Relaxation rate of a birth–death process with stimulated and spontaneous emission

A count n = 0, 1, 2, … rises by one at rate b(n) = n²/(n² + 16) + (n + 1) (cooperative self-activation + stimulated and spontaneous emission) and falls by one at rate d(n) = 0.25n(n + 3) + 20n/(n² + 9) (recombination with an excess partner + substrate-inhibited removal). Bound the generator's gap Δ, with no cut-off on n.

Bounds are rounded outwards (lower ones down, upper ones up), and the constant B in Hardy's inequality is rounded up. Percentages come from the printed bounds.

For any observable f, the differences f(n+1) − f(n) decay under a tridiagonal matrix whose row n is −d(n), a(n) = b(n) + d(n+1), −b(n+1). Constants drop out, so its lowest level is Δ. A positive trial vector with successive ratios v(n) gives Chen's Barta-type bound Δ ≥ inf κ(n), κ = a(n) − d(n)/v(n−1) − b(n+1)v(n).
With v = 1, κ = (n⁹ + 4n⁸ + 56n⁷ + 114n⁶ + 905n⁵ + 726n⁴ + 5554n³ + 5736n² + 18784n + 95040)/[2(n² + 2n + 10)(n² + 9)(n² + 2n + 17)(n² + 16)], and runs 33/17, 1.436, 1.096, 92/75, 1.631, 2.143, …. Its least value is at n = 2, so Δ ≥ 1.09.
With v = 7/6, κ runs 1.598, 1.331, 1.166, 1.429, 1.987, 2.710, …. Its least value is at n = 2, so Δ ≥ 1.16.

From π(n+1)/π(n) = b(n)/d(n+1), the equilibrium π runs 0.648, 0.216, 0.080, 0.033, 0.014, 0.0059, 0.0024, …, with median 0. Hardy's inequality gives Δ ≥ 1/(4B), where B is the largest product of a tail's probability and the resistance Σ1/(πb) between it and the median. From the unrounded π, the largest is 0.3520 × 1.543 for n ≥ 1. So Δ ≥ 1/(4 × 0.544) ≥ 0.459.

To force κ ≥ x, take p(n) = b(n+1)v(n) from the pivots p(n) = a(n) − x − b(n)d(n)/p(n−1). Long values of b, d and a are shown to five digits, but used unrounded:
n | b | d | a | p at x = 1.58, rounded down | at 1.59, up
0 | 1 | 0 | 4 | 2.42 | 2.41
1 | 35/17 | 3 | 3375/442 | 3.503 | 3.483
2 | 3.2 | 145/26 | 331/30 | 4.358 | 4.32
3 | 4.36 | 47/6 | 14.56 | 5.143 | 5.065
4 | 5.5 | 10.2 | 627/34 | 5.953 | 5.776
5 | 271/41 | 220/17 | 5603/246 | 6.827 | 6.378
6 | 100/13 | 97/6 | 27.606 | 7.81 | 6.518
7 | 569/65 | 1155/58 | 32.946 | 9.045 | 4.611
8 | 9.8 | 1766/73 | 38.8 | 11 | −14.2
9 | 1051/97 | 29 | 45.170 | – | –
As p(8) ≥ b(9), continue with v = 1. Then κ(9 + j) − 1.58 is at least a ratio of polynomials with no negative coefficient, so Δ ≥ 1.58. The pivot −14.2 shows that a finite block has a level at or below 1.59, so Δ ≤ 1.59.

The same two tests, with x optimized:
pivots kept | tail v | Δ ≥ | Δ ≤ | width over the best upper bound | seconds
2 | 9/8 | 1.17 | 2.74 | 99% | 0.4
4 | 1 | 1.534 | 1.91 | 24% | 0.5
6 | 1 | 1.558 | 1.661 | 6.5% | 0.5
8 | 1 | 1.5780 | 1.596 | 1.1% | 0.4
10 | 1 | 1.58135 | 1.5834 | 0.13% | 0.4
12 | 1 | 1.58168 | 1.58186 | 0.011% | 0.4
14 | 1 | 1.58171 | 1.58173 | 0.0013% | 0.4

So 1.58171 ≤ Δ ≤ 1.58173, a width of 0.0013% of the upper bound. Hardy reaches 29% of that bound, and v = 7/6 reaches 73%. The test function n has ⟨b⟩/Var n ≈ 1.64/1.03, about 1.01 times that bound (uncertified).